Bazley against Temple for masses 1, 1 and 5 and charges −3/4, −1 and 10

In the 3D continuum (ħ = 1), three particles with masses 1, 1 and 5 and charges −3/4, −1 and 10 have
H = p₁²/2 + p₂²/2 + p₃²/10 + 3/(4r₁₂) − 15/(2r₁₃) − 10/r₂₃.
E is the bottom of the spectrum at zero total momentum, with no exchange symmetry imposed.

Final and intermediate bounds are rounded outwards (lower ones down, upper ones up), with the masses around a fixed centre rounded up. Gaps come from the printed bounds.

1. Bazley's projection. Since p₃² = (p₁ + p₂)² = −p₁²/4 + p₂²/5 + 0.8((5/4)p₁ + p₂)², the kinetic energy is at least that of masses 1.06 and 0.962 around a fixed centre. Without 3/(4r₁₂) the ground state is exp(−7.95r₁₃ − 9.62r₂₃), at −477/16 − 48.1 = −77.9125, and the next level is 1431/64 higher. That alone gives E ≥ −77.913. The bare ground state has ⟨r₁₂⟩ = 3/15.9 + 3/19.24 − (3·7.95² + 7·7.95·9.62 + 3·9.62²)/(2·17.57³) ≤ 0.2522, so by Cauchy–Schwarz 3/(4r₁₂) is at least (3/4)/0.2522 times its projector. That lifts this one state and leaves the next level where it is.
E ≥ −77.9125 + min((3/4)/0.2522, 1431/64) ≥ −74.939. It also shows that H's second level is at least −55.554.

2. Unscreened exponents. For ψ = exp(−6.25r₁₃ − 8.33r₂₃),
Hψ/ψ = −65.07084 − 0.004/r₂₃ + 3/(4r₁₂) − 10.4125·cos θ, with θ the angle at 3.
1/r₁₃ has mean and standard deviation 6.25, and 1/r₂₃ has 8.33; cos θ has mean 0 and variance 1/3. These are independent. Particle 2's cloud has the potential 1/r − (8.33 + 1/r)e^(−16.66r), and ⟨1/r₁₂²⟩ = ∫k dk/((1 + k²/156.25)(1 + k²/277.5556))².
⟨1/r₁₂⟩ = 6.25·8.33·(6.25² + 3·6.25·8.33 + 8.33²)/14.58³ ≈ 4.44535
⟨1/r₁₂²⟩ = 2·52.0625²·108.4514/30.3264² − 8·52.0625⁴·ln(8.33/6.25)/30.3264³ ≈ 33.8631, so Var(1/r₁₂) ≈ 14.102
⟨1/(r₁₂r₁₃)⟩ = 6.25²·8.33·22.91/14.58² ≈ 35.0683, so their covariance is about 7.2849
⟨1/(r₁₂r₂₃)⟩ = 8.33²·6.25·20.83/14.58² ≈ 42.4956, so their covariance is about 5.4658
⟨cos θ/r₁₂⟩ = 52.0625²/14.58³ ≈ 0.87454
H's mean is −65.07084 − 0.004·8.33 + (3/4)·4.44535, between −61.771 and −61.770, so E ≤ −61.770. Its variance, about (0.004·8.33)² + 10.4125²/3 + (9/16)·14.102 − 0.006·5.4658 − 15.61875·0.87454, is at most 30.39.
Temple's inequality, mean − variance/(second level − mean), gives E ≥ −61.771 − 30.39/(61.770 − 55.554) ≥ −66.660.

3. Screened exponents. For ψ = exp(−6r₁₃ − 8.2r₂₃),
Hψ/ψ = −61.944 − 0.3/r₁₃ − 0.16/r₂₃ + 3/(4r₁₂) − 9.84·cos θ.
1/r₁₃ has mean and standard deviation 6, and 1/r₂₃ has 8.2.
⟨1/r₁₂⟩ = 6·8.2·(6² + 3·6·8.2 + 8.2²)/14.2³ ≈ 4.310194
⟨1/r₁₂²⟩ = 2·49.2²·103.24/31.24² − 8·49.2⁴·ln(8.2/6)/31.24³ ≈ 31.85848, so Var(1/r₁₂) ≈ 13.281
⟨1/(r₁₂r₁₃)⟩ = 6²·8.2·22.4/14.2² ≈ 32.79349, so their covariance is about 6.9323
⟨1/(r₁₂r₂₃)⟩ = 8.2²·6·20.2/14.2² ≈ 40.41603, so their covariance is about 5.0724
⟨cos θ/r₁₂⟩ = 49.2²/14.2³ ≈ 0.84541
H's mean is −61.944 − 0.3·6 − 0.16·8.2 + (3/4)·4.310194, between −61.824 and −61.823, so E ≤ −61.823. Its variance, about (0.3·6)² + (0.16·8.2)² + 9.84²/3 + (9/16)·13.281 − 0.45·6.9323 − 0.24·5.0724 − 14.76·0.84541, is at most 27.90.
Temple's inequality gives E ≥ −61.824 − 27.90/(61.823 − 55.554) ≥ −66.275.

Result: −66.275 ≤ E ≤ −61.823. Relative to the trial state's total binding, 61.823, the gaps are 26.0% (no repulsion), 21.2% (Bazley), 7.8% (Temple, unscreened exponents) and 7.2% (Temple, screened exponents). A large basis gives −62.059 (uncertified), 4.216 above the lower bound and 0.236 below the upper. By Eckart's inequality, the ground state's weight in exp(−6r₁₃ − 8.2r₂₃) is at least (61.823 − 55.554)/(66.275 − 55.554) ≥ 0.58.

Second case. Three particles with masses 1, 1 and 5 and charges −3/2, −1 and 10 have
H = p₁²/2 + p₂²/2 + p₃²/10 + 3/(2r₁₂) − 15/r₁₃ − 10/r₂₃.

1. Bazley's projection. Since p₃² = (p₁ + p₂)² = p₁²/4 − p₂²/3 + (4/3)((3/4)p₁ + p₂)², the kinetic energy is at least that of masses 0.953 and 1.08 around a fixed centre. Without 3/(2r₁₂) the ground state is exp(−14.295r₁₃ − 10.8r₂₃), at −107.2125 − 54 = −161.2125, and the next level is 81/2 higher. That alone gives E ≥ −161.213. The bare ground state has ⟨r₁₂⟩ = 3/28.59 + 3/21.6 − (3·14.295² + 7·14.295·10.8 + 3·10.8²)/(2·25.095³) ≤ 0.1792, so by Cauchy–Schwarz 3/(2r₁₂) is at least (3/2)/0.1792 times its projector.
E ≥ −161.2125 + min((3/2)/0.1792, 81/2) ≥ −152.842. It also shows that H's second level is at least −120.713.

2. Unscreened exponents. For ψ = exp(−12.5r₁₃ − 8.33r₂₃),
Hψ/ψ = −135.38334 − 0.004/r₂₃ + 3/(2r₁₂) − 20.825·cos θ, with θ the angle at 3.
1/r₁₃ has mean and standard deviation 12.5, and 1/r₂₃ has 8.33; cos θ has mean 0 and variance 1/3. These are independent. Particle 2's cloud has the potential 1/r − (8.33 + 1/r)e^(−16.66r), and ⟨1/r₁₂²⟩ = ∫k dk/((1 + k²/625)(1 + k²/277.5556))².
⟨1/r₁₂⟩ = 12.5·8.33·(12.5² + 3·12.5·8.33 + 8.33²)/20.83³ ≈ 6.19842
⟨1/r₁₂²⟩ = 2·104.125²·225.6389/86.8611² − 8·104.125⁴·ln(12.5/8.33)/86.8611³ ≈ 66.0975, so Var(1/r₁₂) ≈ 27.677
⟨1/(r₁₂r₁₃)⟩ = 12.5²·8.33·29.16/20.83² ≈ 87.4730, so their covariance is about 9.9928
⟨1/(r₁₂r₂₃)⟩ = 8.33²·12.5·33.33/20.83² ≈ 66.6280, so their covariance is about 14.995
⟨cos θ/r₁₂⟩ = 104.125²/20.83³ ≈ 1.1996
H's mean is −135.38334 − 0.004·8.33 + (3/2)·6.19842, between −126.120 and −126.119, so E ≤ −126.119. Its variance, about (0.004·8.33)² + 20.825²/3 + (9/4)·27.677 − 0.012·14.995 − 62.475·1.1996, is at most 131.8.
Temple's inequality, mean − variance/(second level − mean), gives E ≥ −126.120 − 131.8/(126.119 − 120.713) ≥ −150.501.

3. Screened exponents. For ψ = exp(−12.3r₁₃ − 7.7r₂₃),
Hψ/ψ = −126.348 − 0.24/r₁₃ − 0.76/r₂₃ + 3/(2r₁₂) − 18.942·cos θ.
1/r₁₃ has mean and standard deviation 12.3, and 1/r₂₃ has 7.7.
⟨1/r₁₂⟩ = 12.3·7.7·(12.3² + 3·12.3·7.7 + 7.7²)/20³ ≈ 5.85675
⟨1/r₁₂²⟩ = 2·94.71²·210.58/92² − 8·94.71⁴·ln(12.3/7.7)/92³ ≈ 59.1623, so Var(1/r₁₂) ≈ 24.861
⟨1/(r₁₂r₁₃)⟩ = 12.3²·7.7·27.7/20² ≈ 80.6716, so their covariance is about 8.6336
⟨1/(r₁₂r₂₃)⟩ = 7.7²·12.3·32.3/20² ≈ 58.8883, so their covariance is about 13.791
⟨cos θ/r₁₂⟩ = 94.71²/20³ ≈ 1.1212
H's mean is −126.348 − 0.24·12.3 − 0.76·7.7 + (3/2)·5.85675, between −126.367 and −126.366, so E ≤ −126.366. Its variance, about (0.24·12.3)² + (0.76·7.7)² + 18.942²/3 + (9/4)·24.861 − 0.72·8.6336 − 2.28·13.791 − 56.826·1.1212, is at most 117.2.
Temple's inequality gives E ≥ −126.367 − 117.2/(126.366 − 120.713) ≥ −147.100.

4. Retuned exponents, aimed at Temple's bound. For ψ = exp(−12.4r₁₃ − 7.9r₂₃),
Hψ/ψ = −129.702 − 0.12/r₁₃ − 0.52/r₂₃ + 3/(2r₁₂) − 19.592·cos θ.
1/r₁₃ has mean and standard deviation 12.4, and 1/r₂₃ has 7.9.
⟨1/r₁₂⟩ = 12.4·7.9·(12.4² + 3·12.4·7.9 + 7.9²)/20.3³ ≈ 5.972737
⟨1/r₁₂²⟩ = 2·97.96²·216.17/91.35² − 8·97.96⁴·ln(12.4/7.9)/91.35³ ≈ 61.48287, so Var(1/r₁₂) ≈ 25.809
⟨1/(r₁₂r₁₃)⟩ = 12.4²·7.9·28.2/20.3² ≈ 83.12420, so their covariance is about 9.0623
⟨1/(r₁₂r₂₃)⟩ = 7.9²·12.4·32.7/20.3² ≈ 61.40893, so their covariance is about 14.224
⟨cos θ/r₁₂⟩ = 97.96²/20.3³ ≈ 1.1471
H's mean is −129.702 − 0.12·12.4 − 0.52·7.9 + (3/2)·5.972737, between −126.339 and −126.338, so E ≤ −126.338. Its variance, about (0.12·12.4)² + (0.52·7.9)² + 19.592²/3 + (9/4)·25.809 − 0.36·9.0623 − 1.56·14.224 − 58.776·1.1471, is at most 112.3.
Temple's inequality gives E ≥ −126.339 − 112.3/(126.338 − 120.713) ≥ −146.304.

Result: −146.304 ≤ E ≤ −126.366. Relative to the trial state's total binding, 126.366, the gaps are 27.6% (no repulsion), 21.0% (Bazley), 19.1% (Temple, unscreened exponents), 16.4% (Temple, screened exponents) and 15.8% (Temple, retuned exponents). A large basis gives −126.770 (uncertified). By Eckart's inequality, the ground state's weight in exp(−12.3r₁₃ − 7.7r₂₃) is at least (126.366 − 120.713)/(146.304 − 120.713) ≥ 0.22.